Concavity in a coupling for Rydberg atoms with blockade on a triangle with a tail

The bonds ⟨ij⟩ are 1–2, 1–3, 2–3, 3–4. Each atom is 0 or 1 (excited, at energy δ), and bonded atoms are never both excited. Each allowed flip has amplitude −g. Bound the lowest eigenvalue E(δ) over the whole range given, and at its midpoint the ground-state mean O of dH/dδ, which is the number of excited sites.
  (a) g = 2; −2 ≤ δ ≤ 0
  (b) g = 1; −1 ≤ δ ≤ 1
  (c) g = 1; −2 ≤ δ ≤ 0
  (d) g = 2 on sites 1, 2 and 1 elsewhere; −4 ≤ δ ≤ −2

Bounds are rounded outwards (lower ones down, upper ones up). Percentages come from the rounded numbers as printed.

(a) No off-diagonal element is positive, so by Perron–Frobenius some ground state is nonnegative and has every symmetry. Up to the site permutation (1 2), the amplitudes (with their weights) are ψ₁ on 0000 (1), ψ₂ on 1000 (2), ψ₃ on 0010 (1), ψ₄ on 0001 (1), ψ₅ on 1001 (2). The weight w counts the configurations that share an amplitude. H is symmetric for the squared norm Σ wψ², and ⟨H⟩ = Σ wψ(Hψ)/Σ wψ². On the amplitudes, H acts as
  (Hψ)₁ = −4ψ₂ − 2ψ₃ − 2ψ₄
  (Hψ)₂ = −2ψ₁ + δψ₂ − 2ψ₅
  (Hψ)₃ = −2ψ₁ + δψ₃
  (Hψ)₄ = −2ψ₁ + δψ₄ − 4ψ₅
  (Hψ)₅ = −2ψ₂ − 2ψ₄ + 2δψ₅

For any positive ψ, the lowest level is a weighted average of the entry-by-entry ratios Hψ/ψ, as the overlap of ψ with that nonnegative ground state shows. So the least ratio is a lower bound (Barta). Barta's bound at the two ends:
  at δ = −2, ψ = (30, 27, 12, 43, 42) gives Hψ = (−218, −198, −84, −314, −308) and E ≥ −22/3 ≥ −7.34
  at δ = 0, ψ = (51, 32, 21, 44, 30) gives Hψ = (−258, −162, −102, −222, −152) and E ≥ −76/15 ≥ −5.07
A minimum of linear functions is concave, so in between E lies above the chord through these bounds: E ≥ −5.07 + 1.135δ.

The trial state (13, 10, 5, 15, 12) gives
  E ≤ [−1040 − 1000 − 130 − 1110 − 1200 + (200 + 25 + 225 + 576)δ]/(169 + 200 + 25 + 225 + 288) = (−4480 + 1026δ)/907,
so −6.205 ≤ E(−1) ≤ −6.07. The midpoint's ground state is a trial state at both ends, so E(midpoint ± s) ≤ E(midpoint) ± sO. Thus (−5.07 + 6.07) ≤ O ≤ (−6.07 + 7.34), or 1.000 ≤ O ≤ 1.270. Numerically (uncertified) E(−1) ≈ −6.072 and O ≈ 1.134, so the range is 24% of |O|.

(b) Now
  (Hψ)₁ = −2ψ₂ − ψ₃ − ψ₄
  (Hψ)₂ = −ψ₁ + δψ₂ − ψ₅
  (Hψ)₃ = −ψ₁ + δψ₃
  (Hψ)₄ = −ψ₁ + δψ₄ − 2ψ₅
  (Hψ)₅ = −ψ₂ − ψ₄ + 2δψ₅

Barta's bound at the two ends:
  at δ = −1, ψ = (30, 27, 12, 43, 42) gives Hψ = (−109, −99, −42, −157, −154) and E ≥ −11/3 ≥ −3.67
  at δ = 1, ψ = (53, 24, 19, 29, 14) gives Hψ = (−96, −43, −34, −52, −25) and E ≥ −96/53 ≥ −1.82
The chord gives E ≥ −2.745 + 0.925δ.

The trial state (15, 9, 6, 13, 9) gives
  E ≤ [−555 − 432 − 90 − 429 − 396 + (162 + 36 + 169 + 324)δ]/(225 + 162 + 36 + 169 + 162) = (−1902 + 691δ)/754,
so −2.745 ≤ E(0) ≤ −2.52. The ends then give (−1.82 + 2.52) ≤ O ≤ (−2.52 + 3.67), or 0.700 ≤ O ≤ 1.150. Numerically E(0) ≈ −2.524 and O ≈ 0.913, so the range is 49% of |O|.

(c) Now
  (Hψ)₁ = −2ψ₂ − ψ₃ − ψ₄
  (Hψ)₂ = −ψ₁ + δψ₂ − ψ₅
  (Hψ)₃ = −ψ₁ + δψ₃
  (Hψ)₄ = −ψ₁ + δψ₄ − 2ψ₅
  (Hψ)₅ = −ψ₂ − ψ₄ + 2δψ₅

Barta's bound at the two ends:
  at δ = −2, ψ = (14, 18, 5, 31, 42) gives Hψ = (−72, −92, −24, −160, −217) and E ≥ −31/6 ≥ −5.17
  at δ = 0, ψ = (51, 32, 21, 44, 30) gives Hψ = (−129, −81, −51, −111, −76) and E ≥ −38/15 ≥ −2.54
The chord gives E ≥ −2.54 + 1.315δ.

The trial state (10, 9, 4, 14, 14) gives
  E ≤ [−360 − 432 − 40 − 532 − 644 + (162 + 16 + 196 + 784)δ]/(100 + 162 + 16 + 196 + 392) = (−2008 + 1158δ)/866,
so −3.855 ≤ E(−1) ≤ −3.65. The ends then give (−2.54 + 3.65) ≤ O ≤ (−3.65 + 5.17), or 1.110 ≤ O ≤ 1.520. Numerically E(−1) ≈ −3.656 and O ≈ 1.342, so the range is 31% of |O|.

(d) Now
  (Hψ)₁ = −4ψ₂ − ψ₃ − ψ₄
  (Hψ)₂ = −2ψ₁ + δψ₂ − ψ₅
  (Hψ)₃ = −ψ₁ + δψ₃
  (Hψ)₄ = −ψ₁ + δψ₄ − 4ψ₅
  (Hψ)₅ = −ψ₂ − 2ψ₄ + 2δψ₅

Barta's bound at the two ends:
  at δ = −4, ψ = (9, 12, 2, 36, 49) gives Hψ = (−86, −115, −17, −349, −476) and E ≥ −68/7 ≥ −9.72
  at δ = −2, ψ = (26, 25, 6, 59, 59) gives Hψ = (−165, −161, −38, −380, −379) and E ≥ −380/59 ≥ −6.45
The chord gives E ≥ −3.18 + 1.635δ.

The trial state (4, 5, 1, 13, 15) gives
  E ≤ [−136 − 230 − 4 − 832 − 930 + (50 + 1 + 169 + 900)δ]/(16 + 50 + 1 + 169 + 450) = (−2132 + 1120δ)/686,
so −8.085 ≤ E(−3) ≤ −8. The ends then give (−6.45 + 8) ≤ O ≤ (−8 + 9.72), or 1.550 ≤ O ≤ 1.720. Numerically E(−3) ≈ −8.009 and O ≈ 1.646, so the range is 10% of |O|.